Delsarte–Yudin bounds for 4 pure states on ℂP² with the image-screened repulsion 1/r − 1/√(r² + 0.25)

N = 4 pure states of a system with 3 levels act as classical particles. Unit vectors x and y have the distance r = √(1 − |⟨x,y⟩|²). The energy E sums 1/r − 1/√(r² + 0.25) over all 6 pairs, and E₀ is its minimum.

Bounds are rounded outwards (lower ones down, upper ones up). Gaps come from the printed bounds.

Write 1/r − 1/√(r² + 0.25) as f(t), with t = |⟨x,y⟩|². The zonal polynomials of ℂP² are P₁ = (3t − 1)/2, P₂ = (10t² − 8t + 1)/3, P₃ = (35t³ − 45t² + 15t − 1)/4, P₄ = (126t⁴ − 224t³ + 126t² − 24t + 1)/5, … By the addition theorem, each structure factor S_k = 1 + (1/2) Σ_pairs P_k(t) is a sum of squares. For h = Σ c_k P_k,
E = 8 c₀ − 2 h(1) + Σ_pairs (f − h) + 2 Σ_(k≥1) c_k S_k,
so E₀ ≥ 8 c₀ − 2 h(1) if h ≤ f and c₁, c₂, … ≥ 0.

Where should h touch f? The uniform moments are ⟨t^j⟩ = 1/3, 1/6, … If S₁ to S_m vanished, a particle's 3 partners would have Σ t^j = 4⟨t^j⟩ − 1 = 1/3, −1/3, … up to j = m. Rule m, the Gauss or Radau quadrature for these sums, puts w partners at each root t of a polynomial. As f's derivatives are nonnegative, its Hermite interpolant there is an h ≤ f. Each has c_k ≥ 0, and proves E₀ ≥ 2 Σ w f. The last column is the rule's own 1 + Σ w P_(m+1)(t), which no real configuration can make negative. All entries are calculated from the unrounded t and w.
m | polynomial | t (w) | f(t) | lower bound | S_(m+1)
1 | 9t − 1 | 1/9 (3) | 0.1236 | 0.741705602 | 1.2
At m = 2, the rule has a root outside (0, 1). Rule 1 has S₃ = 1.1, S₄ = 0.76, S₅ = 1.2, S₆ = 0.88, S₇ = 1.0, and nothing negative up to k = 12, so by duality those degrees add nothing.

The best of 1000 numerical descents has, numerically, the same distances around every particle. Its pairs lie at t = 1/9 (×6), where f = 0.1236. Its verified energy gives 0.741705602 ≤ E₀ ≤ 0.741705603. Relative to the upper bound, the gap is under 10⁻⁵% at degree 1.

This configuration is thus optimal to the accuracy shown. Numerically it has S₁ = 0, S₂ = 1.23, S₃ = 1.12.